Do the charges −1, −1 and 1 bind at masses 1, 0.8 and 4?

In the 3D continuum (ħ = 1), three particles with masses 1, 0.8 and 4 and charges −1, −1 and 1 have
H = p₁²/2 + 5p₂²/8 + p₃²/8 + 1/r₁₂ − 1/r₁₃ − 1/r₂₃.
E is the bottom of the spectrum at zero total momentum.

Final and intermediate bounds are rounded outwards (lower ones down, upper ones up), with their coefficients rounded in the safe direction and the masses around a fixed centre up. The percentage comes from the printed numbers.

1. The threshold. The atom 13 has reduced mass 0.8 and energy −0.4 and the atom 23 has reduced mass 2/3 and energy −1/3, so binding means E < −0.4.

2. One exponential. Any state's mean energy bounds E from above. Put r₁₂ = x + y, r₁₃ = x + z, r₂₃ = y + z, with volume r₁₂r₁₃r₂₃ dx dy dz. For the weight exp(−αx − βy − γz), let Π = αβγ. In units of 1/Π³, the overlap (the integral of 1) is 2(α + β + γ)(αβ + αγ + βγ) − 4Π, and the integral of 1/r₁₂ is 2α²β² + (α + β + γ)Π. By parts, ψ = e^(−F) has ⟨p²⟩ = ⟨∇²F⟩/2. Between two exponentials with exponents a, b and a′, b′ at a particle, its p² gives (a + b)(a′ + b′) − (ab′ + a′b)(1 − cos θ), with θ the angle there, and the integral of 1 − cos θ₁ is 4α²(β + γ). Take ψ = exp(−6r₁₃ − r₂₃/2).
ψ² has (α, β, γ) = (12, 1, 13), Π = 156 and overlap 2·26·181 − 4·156 = 8788. 1/r₁₂ gives 2·12² + 4056 = 4344, 1/r₁₃ gives 2·156² + 4056 = 52728 and 1/r₂₃ gives 2·13² + 4056 = 4394.
Then p₁² gives 6·52728 = 316368, p₂² gives (1/2)·4394 = 2197 and p₃² gives 6·52728 + (1/2)·4394 = 318565. The kinetic energy is (1/2)·316368 + (5/8)·2197 + (1/8)·318565 = 797511/4 and the net attraction is −4344 + 52728 + 4394 = 52778.
Multiplying the exponents by λ gives ⟨H⟩ ≤ 22.6875λ² − 6.00568λ. At λ ≈ 0.1324, E ≤ −6.00568²/(4·22.6875) ≤ −0.39744. That is 0.64% above −0.4.

3. Two exponentials. Take ψ = φ + 0.8χ, with φ = exp(2r₁₂ − 6r₁₃ − 8r₂₃) and χ = exp(−9r₁₃ − r₂₃).
φ² has (α, β, γ) = (8, 12, 28), Π = 2688 and overlap 2·48·656 − 4·2688 = 52224. 1/r₁₂ gives 2·96² + 129024 = 147456, 1/r₁₃ gives 2·224² + 129024 = 229376 and 1/r₂₃ gives 2·336² + 129024 = 354816.
Then p₁² gives −2·147456 + 6·229376 = 1081344, p₂² gives −2·147456 + 8·354816 = 2543616 and p₃² gives 6·229376 + 8·354816 = 4214784. The kinetic energy is (1/2)·1081344 + (5/8)·2543616 + (1/8)·4214784 = 2657280 and the net attraction is −147456 + 229376 + 354816 = 436736.
φχ has (α, β, γ) = (13, 7, 24), Π = 2184 and overlap 2·44·571 − 4·2184 = 41512. 1/r₁₂ gives 2·91² + 96096 = 112658, 1/r₁₃ gives 2·312² + 96096 = 290784 and 1/r₂₃ gives 2·168² + 96096 = 152544. The three 1 − cos θ give 20956, 7252 and 46080.
Then p₁² gives 36·41512 + 18·20956 = 1871640, p₂² gives 6·41512 + 2·7252 = 263576 and p₃² gives 140·41512 − 78·46080 = 2217440. The kinetic energy is (1/2)·1871640 + (5/8)·263576 + (1/8)·2217440 = 1377735 and the net attraction is −112658 + 290784 + 152544 = 330670.
χ² has (α, β, γ) = (18, 2, 20), Π = 720 and overlap 2·40·436 − 4·720 = 32000. 1/r₁₂ gives 2·36² + 28800 = 31392, 1/r₁₃ gives 2·360² + 28800 = 288000 and 1/r₂₃ gives 2·40² + 28800 = 32000.
Then p₁² gives 9·288000 = 2592000, p₂² gives 32000 and p₃² gives 9·288000 + 32000 = 2624000. The kinetic energy is (1/2)·2592000 + (5/8)·32000 + (1/8)·2624000 = 1644000 and the net attraction is −31392 + 288000 + 32000 = 288608.
Relative to φ², the other two have the weights 1.6·(16/13)³ ≈ 2.9829768 and 0.64·(56/15)³ ≈ 33.301997. The sums are about 1241717 for the norm, 61515510 for the kinetic energy and 11034340 for the attraction.
Multiplying the exponents by λ gives ⟨H⟩ ≤ 49.5407λ² − 8.88635λ. At λ ≈ 0.08969, E ≤ −8.88635²/(4·49.5407) ≤ −0.39849.

4. Bazley's lower bound. Since p₃² = (p₁ + p₂)² = 3p₁²/8 − 0.6p₂² + 1.6((5/8)p₁ + p₂)², the kinetic energy is at least that of masses 0.915 and 0.910 around a fixed centre. Without 1/r₁₂ the ground state is exp(−0.915r₁₃ − 0.91r₂₃), at −0.4575 − 0.455 = −0.9125, and the next level is 0.34125 higher. The bare ground state has ⟨r₁₂⟩ = 3/1.83 + 3/1.82 − (3·0.915² + 7·0.915·0.91 + 3·0.91²)/(2·1.825³) ≤ 2.398, so by Cauchy–Schwarz 1/r₁₂ is at least 1/2.398 times its projector. That lifts this one state and leaves the next level where it is.
E ≥ −0.9125 + min(1/2.398, 0.34125) = −0.57125.

Result: −0.57125 ≤ E ≤ −0.4, the threshold itself. The trial states reach only −0.39849, so they fail to prove binding. Their failure doesn't prove its absence.